Three qubits on a triangle with antisymmetric exchange, and one mode with transverse coupling

With Pauli matrices X, Y, Z and an untruncated oscillator a, in units of a's quantum,
H = Z₁ + Z₂ + Z₃ + X₁Z₂ − Z₁X₂ − X₁Z₃ + Z₁X₃ + X₂Z₃ − Z₂X₃ + a†a + 0.4X₂(a + a†).
Bound the ground energy E from below, by sums of squares and by constraints on the ground state's moments.

Bounds are rounded outwards (lower ones down, upper ones up). Gaps and percentages come from the printed numbers.

H is real. A Ritz state with up to 6 quanta gives E ≤ −3.72112116, which is S ≈ 0.116 below the uncoupled level at −3.6056. Dropping the square A†A with A = 0.4X₂ + a leaves −0.16 + Z₁ + Z₂ + Z₃ + X₁Z₂ − Z₁X₂ − X₁Z₃ + Z₁X₃ + X₂Z₃ − Z₂X₃, so E ≥ −3.7656, a gap of 0.38 S.

Any other squares A†A may be dropped too, if what remains acts on the qubits alone. Letting A combine a, a† and qubit operators of the same symmetry gives −3.7238, closing 94% of that gap. Further terms in A, the best pair first, with the runners-up in brackets:
X₁Z₂Z₃a and X₁Z₂Z₃a†: −3.72130, 99.6% closed (in their place, the pair with Z₁Z₂X₃a would reach about −3.72130 and that with Y₁Z₂Y₃a −3.72130).

Allowing every A that is linear in the oscillator is the same as minimizing ⟨H⟩ over moments of degree 2 with all ⟨A†A⟩ ≥ 0, and gives −3.72112117. An eigenstate also has ⟨[H, O]⟩ = 0.
A ground state has ⟨O†[H, O]⟩ ≥ 0 as well, since O cannot lower its energy. One case limits the fourth moment:
O = a²: ⟨0.8X₂a†²a + 2a†²a²⟩ ≤ 0.

With O running over the products whose commutator fits the degree, and ⟨Oᵢ†[H, Oⱼ]⟩ a positive matrix, these constraints leave the bound at −3.72112117, a gap of 8.6e-8 S, both at degree 2 (199 moments, 1 s) and at degree 4 (491 moments, 20 s). The solver's residuals are bounded with the ground state's ‖aᵏψ‖ ≤ 0.4ᵏ, which follows from taking those powers for O. Maximizing ⟨H⟩ under all the constraints gives E ≤ −3.7211204 with no trial state.

With ⟨H⟩ held below the Ritz bound, the squares and commutators of degree 4, with the limits on fourth moments, enclose these moments of the equal mixture of ground states:
moment | optimum with squares of degree 2 (uncertified) | proved
⟨Z₁⟩ | −0.403 | [−0.4029, −0.4028]
⟨Z₂⟩ | 0.461 | [0.4605, 0.4606]
⟨Z₃⟩ | −0.403 | [−0.4029, −0.4028]
⟨X₁Z₂⟩ | −0.485 | [−0.4846, −0.4845]
⟨Z₁X₂⟩ | 0.548 | [0.5479, 0.5480]
⟨X₁Z₃⟩ | 0.588 | [0.5876, 0.5877]
⟨Z₁X₃⟩ | −0.588 | [−0.5877, −0.5876]
⟨X₂Z₃⟩ | −0.548 | [−0.5480, −0.5479]
⟨Z₂X₃⟩ | 0.485 | [0.4845, 0.4846]